An off-centre donor in a parabolic wire and a parallel magnetic field

The confinement has ω_x = 2 and ω_y = 2, and B = 1 lies along z. In effective atomic units and without spin, H = ½(p + A)² + 2(x − 1)² + 2y² − 1/r, with A = (−½y, ½x, 0). Enclose E, the lowest level with even parity under z → −z, in the 3D continuum.

Bounds, including intermediate ones, are rounded outwards (lower ones down, upper ones up). Gaps and percentages come from the printed numbers.

Expanded, H = H₀ − 1/r with H₀ = ½p² + 2.125ρ² − 4x + ½L_z + 2, where ρ² = x² + y². Its normal modes have Ω⁴ − 9Ω² + 16 = 0, or Ω = 1.562 and 2.562, and motion along z is free. So its spectrum in the sector starts at E₀ ≈ 2.062.

By the diamagnetic inequality, 0.28(p + A)² − 1/r ≥ −0.5/0.56. The rest of H is at least 1.3447, so E ≥ 0.4518. Giving 0.245p² to the attraction puts its level n = 1 at −0.5/0.49. Then H₀ − 0.245p² has Ω⁴ − 4.835Ω² + 3.6768 = 0, or Ω = 0.97224 and 1.9722; and a classical minimum of −98/767, so it's at least 1.3444. Together, E ≥ 0.3239. From above, the trial function e^(−λr) with nℓ, m = 1s, 0 has ⟨H⟩ = 0.5λ² − λ + 2 + 4.25/λ², and λ = 2 gives E ≤ 3.0625.

To prove E ≥ ε, show that H − ε has no negative eigenvalue. For a share t of the kinetic energy, write H − ε = [t(p² + λ²)/2 − 1/r] + W. The bracket is diagonal in the Sturmians, which are Coulomb functions with the common exponent λ and ⟨1/r⟩ = 1. Its entries are tλn − 1, with n = radial nodes + ℓ + 1, so only the first few are negative. If W ≥ 0, then W ≥ WP(PWP)⁻¹PW for any projector P (Aronszajn), and with P on a few Sturmians that leaves a finite matrix. For one function φ, with w = ⟨s, Wφ⟩ on each Sturmian s, the determinant changes sign, so that one negative eigenvalue is lifted, if ⟨φ, Wφ⟩ + Σw²/(tλn − 1) < 0. Sturmians left out of a table have w = 0.

Take t = 0.26, λ = 2.5 and ε = 0.91. Then H₀ − 0.13p² has Ω⁴ − 6.79Ω² + 8.381025 = 0, or Ω = 1.27341 and 2.27341; and a classical minimum of −26/579, so it's at least 1.7285. That is at least ε + tλ²/2 = 1.7225, so W ≥ 0. For the single Sturmian φ with nℓ, m = 1s, 0, which L_z annihilates,
  Wφ = [1.85/r − 2.035 + 2.125ρ² − 4x]φ.
The table has each operator's element between s and φ at λ = 1. By scaling, w is their sum with the weights −2.035/2.5 = −0.814, 2.125/2.5³ = 0.136 and −4/2.5² = −0.64, plus 1.85 for s = φ.
s (nℓ, m) | overlap | ρ² | x | w | tλn − 1 | w²/(tλn − 1)
1s, 0 | 1 | 2 | 0 | 1.308 | −0.35 | −4.888
2s, 0 | −√2/2 | −3√2 | 0 | −0.001414 | 0.3 | 6.7e-6
2p, 1 | 0 | 0 | −1 | 0.6400 | 0.3 | 1.365
2p, −1 | 0 | 0 | 1 | −0.6400 | 0.3 | 1.365
3s, 0 | 0 | 2√3 | 0 | 0.4711 | 0.95 | 0.2336
3p, 1 | 0 | 0 | 1/2 | −0.3200 | 0.95 | 0.1078
3p, −1 | 0 | 0 | −1/2 | 0.3200 | 0.95 | 0.1078
3d, 0 | 0 | −√6 | 0 | −0.3331 | 0.95 | 0.1168
4s, 0 | 0 | −1 | 0 | −0.1360 | 1.6 | 0.012
4d, 0 | 0 | 1 | 0 | 0.1360 | 1.6 | 0.012
The last column and ⟨φ, Wφ⟩ = 1.308 add up to −0.26 < 0. That lifts the bracket's only negative entry, so E ≥ 0.91.

Now P takes all Sturmians with n ≤ N. The upper bound is Rayleigh–Ritz's in the same shells, with its own λ, and both are checked in interval arithmetic.
N | functions | λ | t | lower | upper | gap/binding | seconds, given λ
1 | 1 | 2.7 | 0.23 | 0.93 | 3.1 | 2.9 | 0.02
2 | 4 | 2.6 | 0.2 | 1.13 | 1.87 | 0.98 | 0.02
3 | 10 | 3 | 0.15 | 1.20 | 1.56 | 0.48 | 0.02
5 | 35 | 3 | 0.138 | 1.266 | 1.361 | 0.13 | 0.04
7 | 84 | 3 | 0.134 | 1.291 | 1.322 | 0.041 | 0.09
10 | 220 | 4 | 0.082 | 1.3059 | 1.3111 | 0.0069 | 0.2
14 | 560 | 4 | 0.081 | 1.30880 | 1.30935 | 7.3e-4 | 2
With E₀ ≈ 2.061553, the binding energy obeys 0.75220 ≤ E₀ − E ≤ 0.75276, and relative gaps use its lower end. The earlier lower bounds fall short of the best upper one by 114% (diamagnetic inequality), 131% (shared kinetic energy) and 53% (one-function projection). For a host like InAs (mass 0.023, permittivity 15) the energy unit is 2.78 meV, so this level lies about 2.09 meV below E₀ at 0.553 T.

Keeping only the lowest angular momenta, at N = 10 and the same λ, with t searched afresh:
max ℓ | its weight in ψ at N = 14 (uncertified) | lower | upper
0 | 0.5031 | 0.77 | 2.9
1 | 0.3342 | 1.14 | 1.75
2 | 0.0947 | 1.224 | 1.48
3 | 0.0442 | 1.261 | 1.381
4 | 0.0133 | 1.283 | 1.342

The best Ritz function's moments (uncertified), with the first trial's in brackets, are ⟨1/r⟩ ≈ 0.999 (2.00), ⟨x²⟩ ≈ 0.948 (0.250), ⟨y²⟩ ≈ 0.221 (0.250), ⟨z²⟩ ≈ 0.904 (0.250), ⟨x⟩ ≈ 0.831 (0) and ⟨L_z⟩ ≈ −0.348 (0).

Varying the offset, which leaves E₀ the same:
offset | binding at least | at most
0.1 | 1.28617 | 1.28623
0.6 | 1.04760 | 1.04781
1 | 0.75220 | 0.75276
1.3 | 0.5798 | 0.5866